Ising model on the breathing kagome lattice, with J₁, J₂, J₄, W and h

The infinite breathing kagome lattice has sites (0,0), (2,0), (0,2), repeated with periods (5,0) and (0,5), with metric R² = x² + xy + y². Each site has a spin σ = ±1, and H = Σ J σᵢσⱼ + Σ W σᵢσⱼσₖ − Σ h σᵢ, counting each pair once, with couplings labelled by symmetry class. W acts on every image of the equilateral triangle (0,−3), (−3,0), (0,0) (1/3 per site).

class | R² | example | pairs per site
1 | 4 | (0,0) to (2,0) | 1
2 | 9 | (−3,0) to (0,0) | 1
4 | 25 | (0,0) to (5,0) | 2

Bound the ground-state energy per site, E₀, for (J₁, J₂, J₄, W, h) = (8, 1, 1, −2, 16), (10, 3, 8, 2, 15) and (4, 1, 1, −1, 1).

With spatial averages M = ⟨σ⟩, C = ⟨σᵢσⱼ⟩ and T = ⟨σᵢσⱼσₖ⟩, the energy per site is E = J₁C₁ + J₂C₂ + 2J₄C₄ + (1/3)WT − hM. An inequality that holds in every state of a small cluster can be averaged over all the cluster's symmetry images. That makes it a linear constraint on these moments in any configuration, periodic or not. Below, a, b, c, … are the values on a cluster's sites, in order, and brackets give the classes of their pairs. Each step adds a constraint that the last optimum violates, and minimizes E again. The steps were picked from a wider search, with the final certificate known.

For (8, 1, 1, −2, 16), E = −16M + 8C₁ + C₂ + 2C₄ − (2/3)T. Term by term, E ≥ −83/3 at the moments (M, C₁, C₂, C₄, T) = (1, −1, −1, −1, 1).
On the pair a (0,0), b (2,0) [in class 1], L₁ = ⟨(1−a)(1−b)⟩ = 1 − 2M + C₁ ≥ 0. It was −2 at the last optimum; now linear programming gives E ≥ −35/3 at (1, 1, −1, −1, 1).
On (0,0), (5,0) [in class 4], L₂ = ⟨(1−a)(1−b)⟩ = 1 − 2M + C₄ ≥ 0. It was −2, but (0, −1, −1, −1, 1) still reaches −35/3.
On the equilateral triangle a (0,0), b (2,0), c (0,2) [all pairs in class 1], ⟨(a+b+c)²⟩ = 3 + 6C₁ ≥ 1, as the sum is odd, so L₃ = 1 + 3C₁ ≥ 0. It was −2; now E ≥ −31/3 at (1/3, −1/3, −1, −1/3, 1).
On (−3,0), (0,0) [in class 2], L₄ = ⟨(1−a)(1−b)⟩ = 1 − 2M + C₂ ≥ 0. It was −2/3; now E ≥ −29/3 at (1/3, −1/3, −1/3, −1/3, 1).
On (0,−3), (−3,0), (0,0) [all pairs in class 2; abc in T], L₅ = ⟨(1−a)(1−b)(1−c)⟩ = 1 − 3M + 3C₂ − T ≥ 0. It was −2; now E ≥ −9 at (1/3, −1/3, 1/3, −1/3, 1).
On a (0,−3), b (−3,0), c (0,0), d (2,0), e (0,2), add these lines, whose means follow the arrows:
  −(a + b + c) − 2(d + e) → −7M
  2(cd + ce + de) → 6C₁
  ac + bc − ab → C₂
  2(ae + bd) → 4C₄
  −abc → −T
Over 2⁵ states the least sum is −5, so L₆ = 5 − 7M + 6C₁ + C₂ + 4C₄ − T ≥ 0. It was −4/3; now E ≥ −179/21 at (3/7, −1/7, 3/7, −1/7, 1).
The certificate is E + 179/21 = (41/7)L₁ + (4/7)L₂ + (3/14)L₅ + (5/14)L₆ + (2/21)(1 − T), in which no term is negative. From above, a search of periodic cells suggests σ = −1 only where 2x − y ≡ 0, 3, 14, 19, 20, 28 mod 35 (21-site cell). Per cell 12 of 21, 6 of 21 and 24 of 42 pairs are antiparallel, which matches the optimum, so E₀ = −179/21.
Relative to the ordering energy (a uniformly random configuration’s energy minus this one’s), 179/21, the gap went 225%, 37%, 37%, 21%, 13%, 5.6%, 0, and dropping one constraint reopens it to 92% (L₁), 13% (L₂), 4.0% (L₅) or 5.6% (L₆). For general couplings the multipliers are (J₁ − 3J₂ − 12J₄ + 3h)/7 on L₁, (6J₄ + 2h − 4J₁ − 2J₂)/7 on L₂, (13J₂ + h − 2J₁ − 4J₄)/42 on L₅, (2J₁ + J₂ + 4J₄ − h)/14 on L₆ and (h − 2J₁ − 8J₂ − 4J₄ − 7W)/21 on (1 − T). Varying W alone, the proof holds for W ≤ −12/7. Above −12/7 the structure is beaten by σ = −1 only where x − y ≡ 0, 7, 8 mod 15 (9-site cell), with moments (1/3, −1/3, −1/3, −1/3, −1).

For (10, 3, 8, 2, 15), E = −15M + 10C₁ + 3C₂ + 16C₄ + (2/3)T. With L₁ to L₆, E ≥ −188/9 at (0, −2/9, −2/3, −1, −1).
On (−3,0), (0,0), (2,0) [bc in class 1; ab in 2; ac in 4], (a+b+c)² ≥ 1 gives L₇ = 1 + C₁ + C₂ + C₄ ≥ 0. It was −8/9; now E ≥ −19 at (0, −1/3, 1/3, −1, −1).
On (0,−3), (−3,0), (0,0), add:
  −(a + b + c) → −3M
  −(ab + ac + bc) → −3C₂
  3abc → 3T
Over 2³ states the least sum is −3, so L₈ = 1 − M − C₂ + T ≥ 0. It was −1/3; now E ≥ −169/9 at (0, −1/3, 1/3, −1, −2/3).
On a (0,−3), b (−3,0), c (2,0), d (0,2) [cd in 1; ab in 2; bc, da in 4], one of a = b, b ≠ c, c ≠ d, d ≠ a must fail. Their failure rates obey (1 − C₂)/2 + 2(1 + C₄)/2 + (1 + C₁)/2 ≥ 1, or L₉ = 2 + C₁ − C₂ + 2C₄ ≥ 0. It was −2/3; now E ≥ −476/27 at (1/9, −1/3, 1/9, −7/9, −7/9).
On a (5,−3), b (0,0), c (2,0), d (5,0), e (0,2), f (5,2), g (0,5), add:
  −(a + c + d) − 2(b + e + g) → −9M
  6(bc + be) + 4(ce + df) → 20C₁
  6eg + ad + cd − ac → 7C₂
  8bg + 6bd + 2(ae + af) → 18C₄
  6cg + 2de − 4(cf + fg) → 0, in a further class 3, with R² = 19
  2dg − 2ef → 0, in a further class 4′, with R² = 25
  acd → T
Over 2⁷ states the least sum is −19, so L₁₀ = 19 − 9M + 20C₁ + 7C₂ + 18C₄ + T ≥ 0. It was −8/3; now E ≥ −50/3 at (0, 0, 0, −1, −1).
The certificate is E + 50/3 = (103/18)L₂ + (16/9)L₇ + (11/36)L₈ + L₉ + (13/36)L₁₀. Take σ = −1 only at (0,0), (2,0), (0,2), (5,2), (2,5), (5,5), with periods (10,0), (0,10) (12-site cell). Per cell 6 of 12, 6 of 12 and 24 of 24 pairs are antiparallel, which matches the optimum, so E₀ = −50/3.
Relative to the ordering energy, 50/3, the gap went 25%, 14%, 13%, 5.8%, 0, and dropping one constraint reopens it to 26% (L₂), 1.7% (L₉) or 5.8% (L₁₀). Dropping just L₇ or L₈ costs nothing. The simpler choice of σ = −1 only where x − y ≡ 0, 7, 8 mod 15 (9-site cell) has moments (1/3, −1/3, −1/3, −1/3, −1), so the certificate's nonzero term is L₉ = 4/3, and it lies 4/3 above the lower bound.

For (4, 1, 1, −1, 1), E = −M + 4C₁ + C₂ + 2C₄ − (1/3)T. With L₁ to L₁₀, E ≥ −187/63 at (−1/7, −1/3, 1/9, −7/9, 1).
On the sites of L₈, add:
  a + b + c → 3M
  −(ab + ac + bc) → −3C₂
  −3abc → −3T
Over 2³ states the least sum is −3, so L₁₁ = 1 + M − C₂ − T ≥ 0. It was −16/63; now E ≥ −79/27 at (−1/9, −1/3, 1/9, −7/9, 7/9).
On a (0,0), b (2,0), c (5,0), d (7,0), e (0,2), f (5,2), g (0,5), k (2,5), l (0,7), add:
  ab + ae + be + cd + cf + df + gk + gl + kl → 9C₁
  bc + eg + fk → 3C₂
  ac + ag + bd + dk + el + fl → 6C₄
Over 2⁹ states the least sum is −6, so L₁₂ = 2 + 3C₁ + C₂ + 2C₄ ≥ 0. It was −4/9; now E ≥ −8/3 at (0, −1/3, 0, −1/2, 1).
The certificate is E + 8/3 = (1/3)L₃ + (1/24)L₅ + (1/8)L₆ + (3/4)L₁₂ + (1/6)(1 − T). Take σ = −1 only at (0,−8), (5,−8), (2,−5), (7,−5), (−3,0), (0,0), (7,0), (10,0), (−5,2), (0,2), (5,2), (−5,5), (−3,5), (5,5), (7,5), (0,7), (0,10), (0,15), with periods (10,10), (−10,20) (36-site cell). Per cell 24 of 36, 18 of 36 and 54 of 72 pairs are antiparallel, which matches the optimum, so E₀ = −8/3.
Relative to the ordering energy, 8/3, the gap went 11%, 9.7%, 0, and dropping one constraint reopens it to 25% (L₃), 1.8% (L₅), 7.5% (L₆) or 9.7% (L₁₂). As M = −(1/24)L₅ − (1/8)L₆ + (1/4)L₁₂ + (1/6)(1 − T), any configuration within ε of E₀ has −ε ≤ M ≤ ε.

The searches whose results were kept took 0.7 s.